Seven quantum particles joined as a network of 7 bonds: bounds from springs

Seven distinguishable particles of mass 1 move in the two-dimensional continuum at zero total momentum. They are bonded along 12, 13, 14, 15, 16, 17, 47, and H = Σpᵢ²/2mᵢ + Σ_bonds v(r), with ħ = 1. Bound the ground-state energy E for v = ln r and v = r⁴.

Bounds are rounded outwards (lower ones down, upper ones up), and the constants in their formulas in the safe direction. Percentages come from the printed numbers.

If the kinetic energy is at least Σap², with each p conjugate to its bond, then E is at least the sum of the lowest levels e(a) of ap² + v. The naive split divides each particle's 1/2m equally among its bonds. Any springs kr²/2 on the bonds give a split that wastes nothing: if their ground state has ⟨r²⟩ = D on a bond, then a = kD²/2 and p = Σₗ⟨rₗ·r⟩pₗ/⟨r²⟩ (optimized Hall–Post). In the tables D, a and e are rounded down in turn, and sums count each bond of a row. For k = 1 the normal modes' z = ω² solve (z − 1)⁴(z − 3)(z − 7) = 0, and are 1, 1, 1, 1, 3, 7, so Σω = ΣD ≈ 8.378.
bonds | naive a | D | a
12, 13, 15, 16 | 1/12 + 1/2 = 7/12 | 1.27429 | 0.81190
14, 17 | 1/12 + 1/4 = 1/3 | 1.06296 | 0.56494
47 | 1/4 + 1/4 = 1/2 | 1.15470 | 0.66666

For v = ln r, scaling gives e(a) ≥ 0.526508 + (ln a)/2. The best springs obey k ∝ 1/D, solved by iteration (0.06 s) and rounded.
bond | naive e | e at k = 1 | tuned k | D | a | e
12 (×4) | 0.2570 | 0.4223 | 0.73 | 1.48342 | 0.80319 | 0.4169
14 (×2) | −0.0228 | 0.2409 | 1 | 1.08470 | 0.58828 | 0.2612
47 | 0.1799 | 0.3237 | 0.91 | 1.19098 | 0.64538 | 0.3075
Summing over bonds gives E ≥ 1.1623 (naive), 2.4947 (k = 1) and 2.4975 (tuned k). Parabolas α + 0.852 kr²/2 that touch v lie above it, so envelope theory gives Σα + Σω ≤ −2.2628 + 7.5849 × √0.852, and E ≤ 4.7384. A Gaussian with variances sD has ⟨H⟩ ≤ 1.8963/s + 3.5 ln s + 1.3632, so E ≤ 2.7182 at s = 0.542. Write it as exp(−ρ²/4s). Any function of this hyperradius ρ sees at most −0.63210∇² + 7 ln ρ − 7.0342 in 12 dimensions, the operator that reproduces those terms, so E ≤ 2.6707.
Thus 2.4975 ≤ E ≤ 2.6707. Relative to ⟨T⟩ = 3.5, the three splits fall short by 43%, 5.0% and 4.9%, and the envelope misses by 59%. Tuning the springs closes 2% of the gap left at k = 1.

For v = r⁴, scaling gives e(a) ≥ 2.34482 a^(2/3). The best springs obey k ∝ D, solved by iteration (0.06 s) and rounded.
bond | naive e | e at k = 1 | tuned k | D | a | e
12 (×4) | 1.637 | 2.04069 | 1 | 1.27686 | 0.81518 | 2.04618
14 (×2) | 1.127 | 1.60242 | 0.88 | 1.12069 | 0.55261 | 1.57902
47 | 1.477 | 1.78942 | 0.94 | 1.20385 | 0.68114 | 1.81523
Summing over bonds gives E ≥ 10.279 (naive), 13.15702 (k = 1) and 13.15799 (tuned k). Parabolas α + 2.97 kr²/2 that touch v lie below it, so envelope theory gives Σα + Σω ≥ −3.547 + 8.211 × √2.97, and E ≥ 10.603. A Gaussian with variances sD has ⟨H⟩ ≤ 2.0529/s + 83.862 s², so E ≤ 13.362 at s = 0.23. Functions of its hyperradius see at most −0.68430∇² + 0.49918 ρ⁴ in 12 dimensions, so E ≤ 13.300.
Thus 13.15799 ≤ E ≤ 13.300. Relative to the best upper bound, the three splits fall short by 23%, 1.1% and 1.1%, and the envelope misses by 20%. Tuning the springs closes under 1% of the gap left at k = 1.